Spectral gap of a quantum graph with ten vertices and 18 wires

The wires are AB, AD, BD, BE, CE, CF, DJ, EH, FH, HJ, IJ of length 1; BI, CH of length 2; AC, BJ, DG, FG, GI of length 4. The Hamiltonian is −d²/dx², with ψ continuous and outgoing slopes that add up to zero at each vertex, so λ₁ = 0. Bound the gap λ₂. Which wire's length matters most?

Bounds are rounded outwards (lower ones down, upper ones up). Percentages and ratios come from the printed bounds.

No single cut disconnects the graph, so rearrangement compares it with a ring of the same length 35: λ₂ ≥ 4π²/1225 ≥ 0.0322.

From above, take ψ linear on each wire, with A = −4, B = −3, C = −4, D = −2, E = −4, F = −2, G = 12, H = −3, I = 1, J = −2.

wire | ℓ | ∫ψ′² | ∫ψ | ∫ψ²
AB | 1 | 1 | −7/2 | 37/3
AC | 4 | 0 | −16 | 64
AD | 1 | 4 | −3 | 28/3
BD | 1 | 1 | −5/2 | 19/3
BE | 1 | 1 | −7/2 | 37/3
BI | 2 | 8 | −2 | 14/3
BJ | 4 | 1/4 | −10 | 76/3
CE | 1 | 0 | −4 | 16
CF | 1 | 4 | −3 | 28/3
CH | 2 | 1/2 | −7 | 74/3
DG | 4 | 49 | 20 | 496/3
DJ | 1 | 0 | −2 | 4
EH | 1 | 1 | −7/2 | 37/3
FG | 4 | 49 | 20 | 496/3
FH | 1 | 1 | −5/2 | 19/3
GI | 4 | 121/4 | 26 | 628/3
HJ | 1 | 1 | −5/2 | 19/3
IJ | 1 | 9 | −1/2 | 1
all | 35 | 160 | 1/2 | 2263/3

With its mean removed, λ₂ ≤ 160/(2263/3 − (1/2)²/35) = 67200/316817 ≤ 0.2122.

On all such functions, ∫ψ′² − 0.18∫ψ² has the diagonal (1.89, 3.21, 2.27, 2.83, 2.82, 1.89, 0.03, 3.2, 1.33, 2.83) and the off-diagonals −1.03 for ℓ = 1, −0.56 for ℓ = 2 and −0.37 for ℓ = 4. Of its pivots 1.89, 2.65, 2.18, 1.26, 1.37, 1.11, −0.358, 2.05, 1.45, 2.22, one is negative, so these functions' gap exceeds 0.18. The rest of a general ψ vanishes at the vertices, adds its energy without a cross term, and costs at least π²/16. By Cauchy–Schwarz, 1/λ₂ ≤ 1/0.18 + 16/π², so λ₂ ≥ 0.1393. Dividing the wires into equal elements, the same two arguments give:

length | nodes | lower | upper | width/upper | time
1 | 27 | 0.1731 | 0.1763 | 1.8% | 2 ms
1/2 | 62 | 0.17356 | 0.17434 | 0.45% | 3 ms
1/4 | 132 | 0.17367 | 0.17387 | 0.12% | 10 ms
1/8 | 272 | 0.173696 | 0.173745 | 0.028% | 50 ms

On a wire of length ℓ, a solution of energy k² is fixed by its end values, which allows an exact count. The number of levels below k² is Σ⌊kℓ/π⌋ plus the number of negative Gaussian pivots of the vertex matrix with diagonal Σ cot kℓ and off-diagonals −1/sin kℓ.

Here every kℓ is below π, so only the pivots count.

k | pivots, A to J | count
0.41677 | 4.42, 6.21, 5.05, 2.75, 2.88, 2.20, −1.99, 2.32, 3.03, 0.0037 | 1
0.41678 | 4.42, 6.21, 5.05, 2.75, 2.87, 2.20, −1.99, 2.32, 3.03, −7.9×10⁻⁵ | 2

The count alone gives 0.1736972 ≤ λ₂ ≤ 0.1737056, and its lower bound is 5.4 times the first one.

Shortening a wire cannot lower λ₂. Here each in turn loses a length of 1/2.

wire | trial ψ at its vertices | new λ₂ ≥ | new λ₂ ≤ | change of midpoint
DG | −2, 12 | 0.18489 | 0.18490 | +6.4%
FG | −2, 12 | 0.18484 | 0.18485 | +6.4%
GI | 12, 1 | 0.18485 | 0.18486 | +6.4%
BI | −3, 1 | 0.17597 | 0.17598 | +1.3%
IJ | 1, −2 | 0.17752 | 0.17753 | +2.2%
AD | −4, −2 | 0.17683 | 0.17684 | +1.8%
CF | −4, −2 | 0.17828 | 0.17829 | +2.6%
AB | −4, −3 | 0.17498 | 0.17499 | +0.74%
BD | −3, −2 | 0.17586 | 0.17587 | +1.2%
BE | −3, −4 | 0.17501 | 0.17502 | +0.76%
BJ | −3, −2 | 0.17516 | 0.17517 | +0.84%
CH | −4, −3 | 0.17510 | 0.17511 | +0.81%
EH | −4, −3 | 0.17511 | 0.17513 | +0.82%
FH | −2, −3 | 0.17586 | 0.17587 | +1.2%
HJ | −3, −2 | 0.17478 | 0.17479 | +0.62%
AC | −4, −4 | 0.17649 | 0.17650 | +1.6%
CE | −4, −4 | 0.17510 | 0.17511 | +0.81%
DJ | −2, −2 | 0.17419 | 0.17420 | +0.28%

Among these, the largest rise is 6.4%, for DG.